Frustration among twelve commuting Pauli strings on six qubits

Each site has a spin ½ with Pauli matrices X, Y, Z, and a string is a product of these. Using the relations among its commuting terms, find the lowest eigenvalue E₀ of
  (a) H = −5X₁X₂Z₃ − 2Z₁X₃Z₆ − 4X₁Z₄X₆ − 3Z₂X₃X₅ + 3X₂Z₄Z₅ − 2X₄X₅Z₆ − 2X₁Y₂Y₃X₅ − 2Y₁X₂Y₃Z₆ + 3Z₁Y₂Y₄Z₅ − 5Z₁Y₃Z₅Y₆ − 3X₁Y₄X₅Y₆ + 5X₂Y₄Y₅Z₆
  (b) H = Y₁Z₂Z₃ + 3Z₁X₃Z₆ + Y₁Z₄X₆ − 2X₄X₅Z₆ − 3X₁Y₂Z₃X₄ + 3X₁Y₂Y₅Y₆ + X₁Y₃Y₄Y₅ − X₁X₃Z₄Y₆ + Y₂X₃Z₄Y₅ − 2Y₂Y₃Y₄Y₆ + 3Z₂Z₃Z₄X₆ − Z₃X₄Y₅Y₆
  (c) H = −2Z₁Z₂X₃ + X₁X₂X₄ − X₁Z₃X₆ + 2Z₁Z₄Z₆ + X₃X₅Z₆ + 2X₄Z₅X₆ − X₁Y₂Y₄X₅ + 2Y₁Y₂Y₅Y₆ − X₁Z₃X₄Z₅ + Y₁Y₃Y₄Y₅ + Y₁Z₃Z₄Y₆ + 2Z₁Y₄Z₅Y₆
  (d) H = −2Z₁Z₂X₃ − 2X₁X₂Z₄ − 2X₁Z₃Z₆ − X₂Z₃X₅ + Z₄X₅Z₆ − X₁Y₂Y₄Z₅ − Y₁X₂Y₄X₆ − Z₁Z₂Z₅X₆ − 2Y₁Y₃Y₄Y₅ − 2Z₁X₃X₄Z₅ − 2Y₁Z₃X₄Y₆ − 2X₁Y₃Z₅Y₆

(a) Give each string the sign that H favours: g₁ = X₁X₂Z₃, g₂ = Z₁X₃Z₆, g₃ = X₁Z₄X₆, g₄ = Z₂X₃X₅, g₅ = −X₂Z₄Z₅, g₆ = X₄X₅Z₆, g₇ = X₁Y₂Y₃X₅, g₈ = Y₁X₂Y₃Z₆, g₉ = −Z₁Y₂Y₄Z₅, g₁₀ = Z₁Y₃Z₅Y₆, g₁₁ = X₁Y₄X₅Y₆, g₁₂ = −X₂Y₄Y₅Z₆. With the projectors uₖ = (1 − gₖ)/2,
  H = −39 + 10u₁ + 4u₂ + 8u₃ + 6u₄ + 6u₅ + 4u₆ + 4u₇ + 4u₈ + 6u₉ + 10u₁₀ + 6u₁₁ + 10u₁₂.

Where a product is −1, at least one factor is −1. Among the frustrated products are
  g₅g₆g₁₂ = (X₂Y₄Y₅Z₆)(−X₂Y₄Y₅Z₆) = −1, so u₅ + u₆ + u₁₂ ≥ 1
  g₂g₄g₉g₁₂ = (Z₁Z₂X₅Z₆)(−Z₁Y₂Y₄Z₅)(−X₂Y₄Y₅Z₆) = (X₂Y₄Y₅Z₆)(−X₂Y₄Y₅Z₆) = −1, so u₂ + u₄ + u₉ + u₁₂ ≥ 1
  g₃g₅g₈g₁₀ = (−X₁X₂Z₅X₆)(Y₁X₂Y₃Z₆)(Z₁Y₃Z₅Y₆) = (−Z₁Y₃Z₅Y₆)(Z₁Y₃Z₅Y₆) = −1, so u₃ + u₅ + u₈ + u₁₀ ≥ 1
  g₇g₈g₉g₁₂ = (Z₁Z₂X₅Z₆)(−Z₁Y₂Y₄Z₅)(−X₂Y₄Y₅Z₆) = (X₂Y₄Y₅Z₆)(−X₂Y₄Y₅Z₆) = −1, so u₇ + u₈ + u₉ + u₁₂ ≥ 1
With weights 4, 4, 2 and 2 they add up to 4u₂ + 2u₃ + 4u₄ + 6u₅ + 4u₆ + 2u₇ + 4u₈ + 6u₉ + 2u₁₀ + 10u₁₂ ≥ 12. No coefficient exceeds H's, so E₀ ≥ −39 + 12 = −27.

The strings g₁, g₂, g₃, g₄, g₅ and g₆ are independent, so some state has g₁ = g₂ = g₃ = g₄ = g₆ = 1, g₅ = −1. In it
  g₇ = g₁g₄ = 1
  g₈ = g₁g₂ = 1
  g₉ = g₂g₄g₅g₆ = −1
  g₁₀ = −g₁g₂g₃g₅ = 1
  g₁₁ = g₃g₆ = 1
  g₁₂ = −g₅g₆ = 1
It pays for g₅ and g₉, and has energy −39 + 6 + 6 = −27. The bounds meet, so E₀ = −27.

(b) Let g₁ = −Y₁Z₂Z₃, g₂ = −Z₁X₃Z₆, g₃ = −Y₁Z₄X₆, g₄ = X₄X₅Z₆, g₅ = X₁Y₂Z₃X₄, g₆ = −X₁Y₂Y₅Y₆, g₇ = −X₁Y₃Y₄Y₅, g₈ = X₁X₃Z₄Y₆, g₉ = −Y₂X₃Z₄Y₅, g₁₀ = Y₂Y₃Y₄Y₆, g₁₁ = −Z₂Z₃Z₄X₆, g₁₂ = Z₃X₄Y₅Y₆. Then
  H = −22 + 2u₁ + 6u₂ + 2u₃ + 4u₄ + 6u₅ + 6u₆ + 2u₇ + 2u₈ + 2u₉ + 4u₁₀ + 6u₁₁ + 2u₁₂.

Among the frustrated products are
  g₁g₃g₁₁ = (Z₂Z₃Z₄X₆)(−Z₂Z₃Z₄X₆) = −1, so u₁ + u₃ + u₁₁ ≥ 1
  g₇g₈g₁₂ = (−Z₃X₄Y₅Y₆)(Z₃X₄Y₅Y₆) = −1, so u₇ + u₈ + u₁₂ ≥ 1
With weights 2 and 2 they add up to 2u₁ + 2u₃ + 2u₇ + 2u₈ + 2u₁₁ + 2u₁₂ ≥ 4, so E₀ ≥ −22 + 4 = −18.

The strings g₁, g₂, g₃, g₄, g₅ and g₆ are independent, so some state has g₁ = −1, g₂ = g₃ = g₄ = g₅ = g₆ = 1. In it
  g₇ = g₂g₃g₅g₆ = 1
  g₈ = g₂g₃ = 1
  g₉ = g₂g₃g₆ = 1
  g₁₀ = g₂g₃g₅ = 1
  g₁₁ = −g₁g₃ = 1
  g₁₂ = −g₅g₆ = −1
It pays for g₁ and g₁₂, and has energy −22 + 2 + 2 = −18. The bounds meet, so E₀ = −18.

(c) Let g₁ = Z₁Z₂X₃, g₂ = −X₁X₂X₄, g₃ = X₁Z₃X₆, g₄ = −Z₁Z₄Z₆, g₅ = −X₃X₅Z₆, g₆ = −X₄Z₅X₆, g₇ = X₁Y₂Y₄X₅, g₈ = −Y₁Y₂Y₅Y₆, g₉ = X₁Z₃X₄Z₅, g₁₀ = −Y₁Y₃Y₄Y₅, g₁₁ = −Y₁Z₃Z₄Y₆, g₁₂ = −Z₁Y₄Z₅Y₆. Then
  H = −17 + 4u₁ + 2u₂ + 2u₃ + 4u₄ + 2u₅ + 4u₆ + 2u₇ + 4u₈ + 2u₉ + 2u₁₀ + 2u₁₁ + 4u₁₂.

Among the frustrated products are
  g₃g₆g₉ = (−X₁Z₃X₄Z₅)(X₁Z₃X₄Z₅) = −1, so u₃ + u₆ + u₉ ≥ 1
  g₇g₈g₁₂ = (Z₁Y₄Z₅Y₆)(−Z₁Y₄Z₅Y₆) = −1, so u₇ + u₈ + u₁₂ ≥ 1
  g₅g₆g₁₀g₁₁ = (X₃X₄Y₅Y₆)(−Y₁Y₃Y₄Y₅)(−Y₁Z₃Z₄Y₆) = (Y₁Z₃Z₄Y₆)(−Y₁Z₃Z₄Y₆) = −1, so u₅ + u₆ + u₁₀ + u₁₁ ≥ 1
With weights 2, 2 and 2 they add up to 2u₃ + 2u₅ + 4u₆ + 2u₇ + 2u₈ + 2u₉ + 2u₁₀ + 2u₁₁ + 2u₁₂ ≥ 6, so E₀ ≥ −17 + 6 = −11.

The strings g₁, g₂, g₃, g₄, g₅ and g₆ are independent, so some state has g₁ = g₂ = g₄ = g₆ = 1, g₃ = g₅ = −1. In it
  g₇ = g₁g₂g₄g₅ = −1
  g₈ = −g₁g₂g₅g₆ = 1
  g₉ = −g₃g₆ = 1
  g₁₀ = g₃g₄g₅g₆ = 1
  g₁₁ = −g₃g₄ = 1
  g₁₂ = g₄g₆ = 1
It pays for g₃, g₅ and g₇, and has energy −17 + 2 + 2 + 2 = −11. The bounds meet, so E₀ = −11.

(d) Let g₁ = Z₁Z₂X₃, g₂ = X₁X₂Z₄, g₃ = X₁Z₃Z₆, g₄ = X₂Z₃X₅, g₅ = −Z₄X₅Z₆, g₆ = X₁Y₂Y₄Z₅, g₇ = Y₁X₂Y₄X₆, g₈ = Z₁Z₂Z₅X₆, g₉ = Y₁Y₃Y₄Y₅, g₁₀ = Z₁X₃X₄Z₅, g₁₁ = Y₁Z₃X₄Y₆, g₁₂ = X₁Y₃Z₅Y₆. Then
  H = −19 + 4u₁ + 4u₂ + 4u₃ + 2u₄ + 2u₅ + 2u₆ + 2u₇ + 2u₈ + 4u₉ + 4u₁₀ + 4u₁₁ + 4u₁₂.

Among the frustrated products are
  g₁₀g₁₁g₁₂ = (−X₁Y₃Z₅Y₆)(X₁Y₃Z₅Y₆) = −1, so u₁₀ + u₁₁ + u₁₂ ≥ 1
  g₂g₃g₄g₅ = (X₂Z₃Z₄Z₆)(X₂Z₃X₅)(−Z₄X₅Z₆) = (Z₄X₅Z₆)(−Z₄X₅Z₆) = −1, so u₂ + u₃ + u₄ + u₅ ≥ 1
With weights 4 and 2 they add up to 2u₂ + 2u₃ + 2u₄ + 2u₅ + 4u₁₀ + 4u₁₁ + 4u₁₂ ≥ 6, so E₀ ≥ −19 + 6 = −13.

The strings g₁, g₂, g₃, g₄, g₆ and g₇ are independent, so some state has g₁ = g₂ = g₃ = g₄ = g₆ = g₇ = 1. In it
  g₅ = −g₂g₃g₄ = −1
  g₈ = g₆g₇ = 1
  g₉ = g₁g₄g₆ = 1
  g₁₀ = g₁g₂g₆ = 1
  g₁₁ = g₂g₃g₇ = 1
  g₁₂ = −g₁g₃g₆g₇ = −1
It pays for g₅ and g₁₂, and has energy −19 + 2 + 4 = −13. The bounds meet, so E₀ = −13.